Building a superpotential for the logarithmic potential for bottom–charm mesons, one function at a time

In the continuum in three dimensions, H = −0.4∇² + V(r), in GeV and GeV⁻¹, for a reduced mass of 1.25, with V(r) = 0.75 ln r. Bound the lowest level E with ℓ = 2 and with ℓ = 4 by factorizing H. Errors are relative to the kinetic energy.

Bounds are rounded outwards (lower ones down, upper ones up). Errors come from the printed numbers, unless stated otherwise.

For ℓ = 2 and any φ(r), let A = d/dr − 3/r + φ. On reduced radial functions H = 0.4A†A + L, where L = V + 0.4(φ′ + 6φ/r − φ²), so E ≥ inf L (Barta), as A†A ≥ 0. If the solution of Au = 0 has a finite norm and energy, it gives the upper bound ⟨L⟩. Maximizing inf L is a convex problem. Of 27 candidate terms, each step adds the one that does best and can be rounded and proved in interval arithmetic, with near ties going to the shorter formula. A few of the others, picked by rank, are compared with it, using unrounded and uncertified optima. The tables give each step's bounds, L at a few radii, and the time to round and prove the lower bound. Errors are measured from the middle of the node count's interval.

1. Alone, a constant leaves an error of 14%. Using 1/(10 + r) instead would make it 1.6 times as large, and using e^(−0.1r) instead would make it 1.7 times as large. With φ = 1, L = 2.4/r − 0.4 + 0.75 ln r ≥ 1.222, tightest at r ≈ 3.2. Here u = r³ exp(−r).
2. Adding 1/(5 + r) removes 98% of the error. That gain would be 98% as large with r e^(−0.1r), 95% with r/(100 + r²) and under 1% with 1/r. With φ = 1.96 − 8.33/(5 + r), L = 4.704/r − 1.53664 + 0.75 ln r − 19.992/(r(5 + r)) + 13.06144/(5 + r) − 24.42356/(5 + r)² ≥ 1.2732, tightest at r ≈ 2.6 and 5.0. Here u = r³ (5 + r)^(8.33) exp(−1.96r).
3. Adding r/(4 + r²) removes 86% of the error. That gain would be 87% as large with r/√(1 + r²), 61% with r e^(−0.5r) and under 1% with 1/r. With φ = 1.978 − 8.98/(5 + r) + 0.2595r/(4 + r²), L = 4.7472/r − 1.5649936 + 0.75 ln r − 21.552/(r(5 + r)) + 14.209952/(5 + r) + 0.7266/(4 + r²) − 0.4106328r/(4 + r²) − 28.66416/(5 + r)² + 1.864248r/((5 + r)(4 + r²)) − 0.2345361r²/(4 + r²)² ≥ 1.27411, tightest at r ≈ 1.7 and 4.1.
4. Adding r e^(−0.1r) removes 71% of the error. That gain would be 76% as large with r/√(25 + r²). With φ = 2.224 − 10.224/(5 + r) + 0.2384r/(4 + r²) − 0.038446r e^(−0.1r), φ′ = 10.224/(5 + r)² − 0.2384(2 + r)(r − 2)/(4 + r²)² + 0.0038446(r − 10)e^(−0.1r) and L ≥ 1.274211, tightest at r ≈ 3.1 and 4.9.

A validated node count gives 1.274253234 < E < 1.274253235, with a kinetic energy near 0.375.
step | lower | error | upper | error | L(1) | L(2.4) | L(3.4) | L(4.7) | L(7) | time
1 | 1.222 | 14% | 1.285 | 2.9% | 2.000 | 1.257 | 1.224 | 1.271 | 1.402 | 6 ms
2 | 1.2732 | 0.28% | 1.274271 | 0.0047% | 1.3338 | 1.2733 | 1.2735 | 1.2733 | 1.2756 | 30 ms
3 | 1.27411 | 0.038% | 1.27425384 | 0.00016% | 1.27826 | 1.27415 | 1.27414 | 1.27417 | 1.27705 | 90 ms
4 | 1.274211 | 0.011% | 1.27425336 | 0.000033% | 1.27787 | 1.274236 | 1.274215 | 1.274214 | 1.274387 | 0.2 s

Refitting without one term multiplies the final unrounded error by 25 (a constant), 23 (1/(5 + r)), 23 (r/(4 + r²)) and 3.3 (r e^(−0.1r)). At step 4 the dual optimum (uncertified), the lowest-energy distribution that these terms can't rule out, puts probabilities 0.1005, 0.5994, 0.2998 and 0.0003 at r ≈ 1.59, 3.05, 5.02 and 18.5. Its ⟨r⟩ ≈ 3.50 and ⟨V⟩ ≈ 0.900 compare with the true 3.50 and 0.899.

For ℓ = 4, L = V + 0.4(φ′ + 10φ/r − φ²).

1. Alone, a constant leaves an error of 8.6%. Using 1/(20 + r) instead would make it 1.5 times as large, and using e^(−0.05r) instead would make it 1.6 times as large. With φ = 1, L = 4/r − 0.4 + 0.75 ln r ≥ 1.605, tightest at r ≈ 5.3. Here u = r⁵ exp(−r).
2. Adding e^(−0.2r) removes 97% of the error. That gain would be 99.5% as large with 1/(5 + r). With φ = 1.32 − 1.062e^(−0.2r), L = 5.28/r − 0.69696 + 0.75 ln r − 4.248e^(−0.2r)/r + 1.206432e^(−0.2r) − 0.4511376e^(−0.4r) ≥ 1.636, tightest at r ≈ 3.1 and 5.8. Here u = r⁵ exp(−1.32r − 5.31e^(−0.2r)).
3. Adding r e^(−0.01r²) removes 87% of the error. That gain would be 98% as large with r/(100 + r²). With φ = 1.47 − 1.208e^(−0.2r) − 0.0241r e^(−0.01r²), L = 5.88/r − 0.86436 + 0.75 ln r − 0.10604e^(−0.01r²) + 0.0283416r e^(−0.01r²) + 0.0001928r²e^(−0.01r²) − 0.000232324r²e^(−0.02r²) − 4.832e^(−0.2r)/r + 1.517248e^(−0.2r) − 0.02329024r e^(−0.01r(20 + r)) − 0.5837056e^(−0.4r) ≥ 1.63696, tightest at r ≈ 4.1 and 7.2.

A validated node count gives 1.637107774 < E < 1.637107776, with a kinetic energy near 0.375.
step | lower | error | upper | error | L(3) | L(4.1) | L(5.5) | L(7) | L(10) | time
1 | 1.605 | 8.6% | 1.6440 | 1.8% | 1.757 | 1.634 | 1.606 | 1.631 | 1.727 | 6 ms
2 | 1.636 | 0.30% | 1.637142 | 0.0091% | 1.6361 | 1.6366 | 1.6361 | 1.6372 | 1.6555 | 30 ms
3 | 1.63696 | 0.039% | 1.63710871 | 0.00025% | 1.63811 | 1.63697 | 1.63701 | 1.63697 | 1.63744 | 80 ms

At step 3 the dual optimum (uncertified), the lowest-energy distribution that these terms can't rule out, puts probabilities 0.51 and 0.49 at r ≈ 4.1 and 7.1. Its ⟨r⟩ ≈ 5.57 and ⟨V⟩ ≈ 1.26 compare with the true 5.56 and 1.26.

These factorizations alone put the excitation energy between 0.36270 and 0.36290.